Torsional levels of 2-acetylthiophene

Let φ be the S–C–C–O dihedral angle of 2-acetylthiophene (SMILES CC(=O)c1cccs1). In cm⁻¹, on 2π-periodic functions,

H = −F d²/dφ² + V, F = 0.519, V = 1484 − 104 cos φ − 1387 cos 2φ − 32 cos 3φ + 59 cos 4φ − 20 cos 5φ.

V was fitted to MP2/def2-TZVP energies along a relaxed scan (rms error 3 cm⁻¹), and F to the inverse reduced moment of inertia; the rounded numbers define H. Let E₀ < E₁ < … be the levels whose states are even in φ. Bound the ground level E₀ and the spacings above it, and find what they prove about the shape of 2-acetylthiophene. All claims are about this model, not about experiment.

Bounds, including derived ones, the tabulated min U and any figure marked "at least", are rounded outwards (lower ones down, upper ones up). Percentages come from the printed numbers.

Between 0° and 180°, V peaks at 91° (2930.9). The well at 0° has V = 0.000 and V″ = 5496.00, so its harmonic quantum is √(2·0.519·5496.00) = 75.530 and its harmonic ground level 37.765. The well at 180° has V = 312.000 and V″ = 3712.00, so its harmonic quantum is √(2·0.519·3712.00) = 62.073 and its harmonic ground level 343.037.

For any S(φ), Barta's inequality with exp S gives E₀ ≥ min U, where U = V − 0.519(S″ + S′²). A cosine series S makes U a polynomial in cos φ, whose minimum is checked by Sturm's theorem.

S = 72.5078 cos φ gives U ≈ 119.70961 − 66.36845 cos φ − 22.70961 cos 2φ − 32.00000 cos 3φ + 59.00000 cos 4φ − 20.00000 cos 5φ, with the minima 37.63155 at 0°, 37.63166 at 15° and 71 at 135°.

S = 72.18809 cos φ + 0.080925 cos 2φ gives a U with the minima 37.633619 at 0°, 37.633620 at 8° and 91 at 136°.

cosines in S | best min U found | distance to the upper bound 37.633859, relative to the zero-point energy 37.6 | time
1 | 37.6315 | 0.0063% | 100 ms
2 | 37.63361 | 0.00066% | 200 ms

Excited levels need another argument. Keep cos mφ for m ≤ M. Within the omitted waves H ≥ 0.519m², and only the first 5 of them couple back, so a finite matrix bounds every level from below. That floor passes E₃ only from m ≈ √(343.1/0.519) = 25.7. The upper ends are Ritz values, and the results after this table use M = 60. Rows that would repeat the one above are left out.

M | E₀ | E₃ | time
10 | [−303, 61] | [87, 666] | 8 ms
20 | [−140, 39] | [219, 432] | 20 ms
30 | [37.6294, 37.6344] | [235, 344] | 30 ms
40 | [37.633858, 37.633859] | [343.101260, 343.101261] | 40 ms

In this table Barta's bound with 2 cosines is passed at M = 40. The lowest harmonic level, 37.765, is too high by at least 0.13.

With E₁ in [187.1154, 187.1155], the spacing E₁ − E₀ is 149.48 to 149.49. The same truncation works in the other sector, where the bounds are subtracted before rounding. Among sin mφ, the lowest level is 75.004 to 75.005 above E₀. E₀ is about 2893.3 below the lowest peak, at 91°.

Which levels belong to the well at 180°? A Ritz vector's residual, over the certified distance to the neighbouring levels, bounds the error in any probability (Davis–Kahan), here by 4×10⁻⁶. The weights from 91° to 180°, with its symmetric images, are:

level | energy | weight
E₀ | [37.633858, 37.633859] | ≤ 0.001
E₁ | [187.1154, 187.1155] | ≤ 0.001
E₂ | [334.4848, 334.4849] | ≤ 0.001
E₃ | [343.101260, 343.101261] | ≥ 0.999

So E₃ is the first of these levels to lie mostly in that range, and it is below the well's rim, 2930.9. That conformer of 2-acetylthiophene is 305.46 to 305.47 cm⁻¹ above the ground level. Against the well at 0°, the minima alone would say 312.00, and the harmonic levels 305.27.

Gaps and ratios use the printed bounds unless stated. Intermediate decimals and uncertified values are each rounded from full precision, but the harmonic levels and the differences between wells use the printed ones.